Proving the ground-state spin of a seven-site cluster with 11 bonds as a site energy varies

The seven sites have one orbital each, and the 11 bonds are 1–2–…–7, 1–5, 1–6, 2–6, 3–6 and 4–6. The Hamiltonian is H = −t Σ hᵢⱼ + U Σ nᵢ↑nᵢ↓, where hᵢⱼ = Σσ (c†ᵢσ cⱼσ + h.c.) hops along a bond. Here t = 1 and U = 6, so energies are in units of t.

Let H(λ) be this Hamiltonian with the energy of sites 1, 2 and 3 lowered by λ. E(S) is the finite model's lowest energy with five electrons and total spin S. Which spin is lowest at each point of 0.5 ≤ λ ≤ 2?

Lower bounds are rounded down, intervals where the spin is proved are rounded inwards, and those that contain a crossing outwards. Percentages come from the printed intervals.

Values on a grid prove nothing in between, but each E is a minimum of functions linear in λ, and so is concave. It therefore lies above the chord through any two lower bounds, between their points, and below the straight line ⟨H(λ)⟩ of any one trial state, whose slope is that state's occupation of the shifted sites, with a minus sign. The lower bounds below come from verified Cholesky factorizations (the numbers of multiplets are 490 for S = 1/2 and 224 for S = 3/2; 0.5 s in all), and the lines from the lowest state at each point, rounded upwards.

λ | E(1/2) ≥ | line above E(1/2) | E(3/2) ≥ | line above E(3/2) | other spins ≥
0.5 | −7.6850 | −6.5701 − 2.2295λ | −7.7341 | −6.6373 − 2.1932λ | −4.7910
1 | −8.8428 | −6.4305 − 2.4122λ | −8.8635 | −6.5398 − 2.3236λ | −6.1655
1.185 | −9.2975 | −6.3279 − 2.5059λ | −9.2977 | −6.4883 − 2.3707λ | −6.6825
1.2 | −9.3351 | −6.3181 − 2.514λ | −9.3333 | −6.4837 − 2.3745λ | −6.7245
2 | −11.4700 | −5.931 − 2.7694λ | −11.3122 | −6.1713 − 2.5703λ | −8.9978

The lines above E(1/2) from λ = 1.2 and 2 meet at λ ≈ 1.51566, at a height of −10.1285. The nearest rival chord, under E(3/2), is at −10.1141 there and clears both ends too, so S = 1/2 on that whole interval. Between λ = 1 and 1.185, the chord under E(1/2) minus the line −6.5398 − 2.3236λ above E(3/2) goes from 0.0206 to −0.004234, which gives S = 3/2 from 1 up to 1.153. The points were chosen one at a time, each near the middle of a long stretch that was still open. Using every interval's chords and the lines from its two ends, they decide this much:

point added | proved | share of the range left open
0.5 and 2 | S = 3/2 on (0.5, 0.64); S = 1/2 on (1.59, 2) | 63%
1 | S = 3/2 on (0.5, 1.06); S = 1/2 on (1.51, 2) | 30%
1.2 | S = 3/2 on (0.5, 1.177); S = 1/2 on (1.191, 2) | 0.93%
1.185 | S = 3/2 on (0.5, 1.1855); S = 1/2 on (1.1874, 2) | 0.13%

The quartet and the doublet cross somewhere in 1.1855 ≤ λ ≤ 1.1874. At λ = 1.185 their lines' slopes are −2.3707 and −2.5059, so raising λ favours the doublet.